A lower bound from overlapping impurity models for a 10-site piece of the triangular lattice in the Hubbard model

The sites, with one orbital each, lie on a triangular grid:

 1   2   3   4
   5       6
 7   8   9
      10

The 14 nearest-neighbour bonds are 1–2–3–4, 7–8–9–10, 1–5, 2–5, 3–6, 4–6, 5–7, 5–8, 6–9 and 8–10. The Hamiltonian is H = −t Σ hᵢⱼ + U Σ nᵢ↑nᵢ↓, where hᵢⱼ = Σσ (c†ᵢσ cⱼσ + h.c.) hops along a bond. Here t = −1 and U = 1, so energies are in units of |t|.

We bound E₀, the lowest energy of this finite lattice model with nine electrons, by writing H as small impurity models plus free electrons.

Bounds are rounded outwards (lower ones down, upper ones up). Gaps and their percentages come from the printed numbers.

The one-electron levels are −2, −1.584, −1.532, −1.283, −0.666, −0.347, 0.477, 1.879, 2.086 and 2.970, so nine free electrons leave an open shell, with one in the orbital at −0.666. The best determinant found gives −11.470 and a Lanczos vector of spin 1/2 over 52,920 determinants gives E₀ ≤ −11.610. The difference, 0.140, serves as the correlation energy.

Let P be the spin-summed density matrix of free electrons at a temperature τ. For τ = 1, the best of seven tried for single sites, the chemical potential is −0.47 and the occupations, each rounded from its full value, are 1.64, 1.51, 1.49, 1.39, 1.10, 0.94, 0.56, 0.17, 0.14 and 0.06. In P, site i is tied to just one other orbital, its bath fᵢ ∝ Σ Pᵢⱼcⱼ over j ≠ i. Since n↑n↓ = 0.5(n − 1)² + 0.5(n − 1), we take from H, for each site, the two-orbital piece 0.5(nᵢ − 1)² − vΣσ(c†ᵢσfᵢσ + h.c.) + a(nᵢ − 1) + b(Σσ f†ᵢσfᵢσ − 1), with fᵢ normalized. What remains has no interaction, and the lowest energies of all the parts add up to a lower bound, although the fᵢ overlap. A piece's lowest energy is taken over all electron numbers. Below, fᵢ is row i of 100P, rounded and without its smallest entries, for the first of the equivalent sites; v, a and b are tuned; and the slack is the piece's mean in the symmetry-averaged trial state less its bound.

sites | fᵢ ∝ | v | a | b | energy ≥ | slack
1, 10 | −36c₂ − 35c₅ + 6c₇ + 5c₈ + 4c₃ | 0.41 | 0.54 | 0.33 | −0.6214 | 0.042
2, 9 | −37c₃ − 36c₁ − 32c₅ + 6c₇ + 4c₄ + 4c₆ + 4c₈ + 2c₉ | 0.57 | 0.61 | 0.51 | −0.9199 | 0.043
3, 6 | −37c₂ − 35c₄ − 33c₆ + 4c₁ + 4c₉ + 3c₅ + 2c₈ | 0.47 | 0.53 | 0.4 | −0.7279 | 0.036
4 | −35c₃ − 35c₆ + 4c₂ + 4c₉ | 0.3 | 0.45 | 0.22 | −0.4183 | 0.068
5, 8 | −35c₁ − 35c₇ − 32c₂ − 32c₈ + 5c₁₀ + 4c₉ + 3c₃ + 2c₆ | 0.61 | 0.41 | 0.68 | −1.0164 | 0.030
7 | −35c₅ − 35c₈ + 6c₁ + 6c₂ + 6c₉ + 6c₁₀ | 0.54 | 0.65 | 0.46 | −0.8689 | 0.025

The 10 pieces add up to at least −7.8584. H's one-body matrix less theirs has eigenvalues e = −1.949, −1.578, −1.480, −1.285, −0.932, −0.885, −0.848, −0.595, −0.324 and 0.077, and the remainder is Σ e(n − 1) over those orbitals, plus (U/2)(9 − 10) = −0.5. With 9 electrons Σ e(n − 1) is at least −3.717, so E₀ ≥ −0.5 − 3.717 − 7.8584 = −12.0754. The 10 pieces' slacks add up to 0.395, which is 85% of the 0.4654 between this and the upper bound.

With P unrounded, τ sets how far the baths reach. A piece can also be a bond with its baths (orthogonalized to it and each other), any one-body terms and tuned shares of U. Each bound is found and verified in about 0.1 s for sites and 0.6 s for bonds, and gaps are shares of the correlation energy.

τ | neighbours' share of Σ Pᵢⱼ², i ≠ j | E₀ ≥ from 10 sites | gap | E₀ ≥ from 14 bonds | gap
0.1 | 81% | −12.105 | 354% | −11.806 | 140%
0.2 | 83% | −12.118 | 363% | −11.798 | 134%
0.3 | 86% | −12.126 | 369% | −11.804 | 139%
0.5 | 92% | −12.068 | 327% | −11.823 | 152%
0.7 | 95% | −12.048 | 313% | −11.842 | 166%
1 | 98% | −12.039 | 306% | −11.869 | 185%
2 | 99.6% | −12.047 | 312% | −11.906 | 211%

At τ = 0.2, the 20 connected triples with their baths (up to six orbitals, 37 s) give E₀ ≥ −11.665, a gap of 39%. Without baths, the bounds and gaps are −13.375 (1261%) for sites, −12.964 (967%) for bonds, −12.245 (454%) for triples and −11.957 (248%) for connected sets of four. At best, −11.665 ≤ E₀ ≤ −11.610. At other U, the best of those temperatures give:

U | best determinant | E₀ ≤ | τ | E₀ ≥ from sites | gap | τ | E₀ ≥ from bonds | gap
0.5 | −12.4635 | −12.4987 | 1 | −12.7428 | 693% | 0.2 | −12.5803 | 232%
2 | −9.515 | −10.057 | 1 | −10.829 | 142% | 0.7 | −10.493 | 80%
4 | −6.491 | −7.794 | 1 | −9.328 | 118% | 1 | −8.652 | 66%
8 | −4.221 | −5.615 | 1 | −8.076 | 177% | 2 | −7.014 | 100%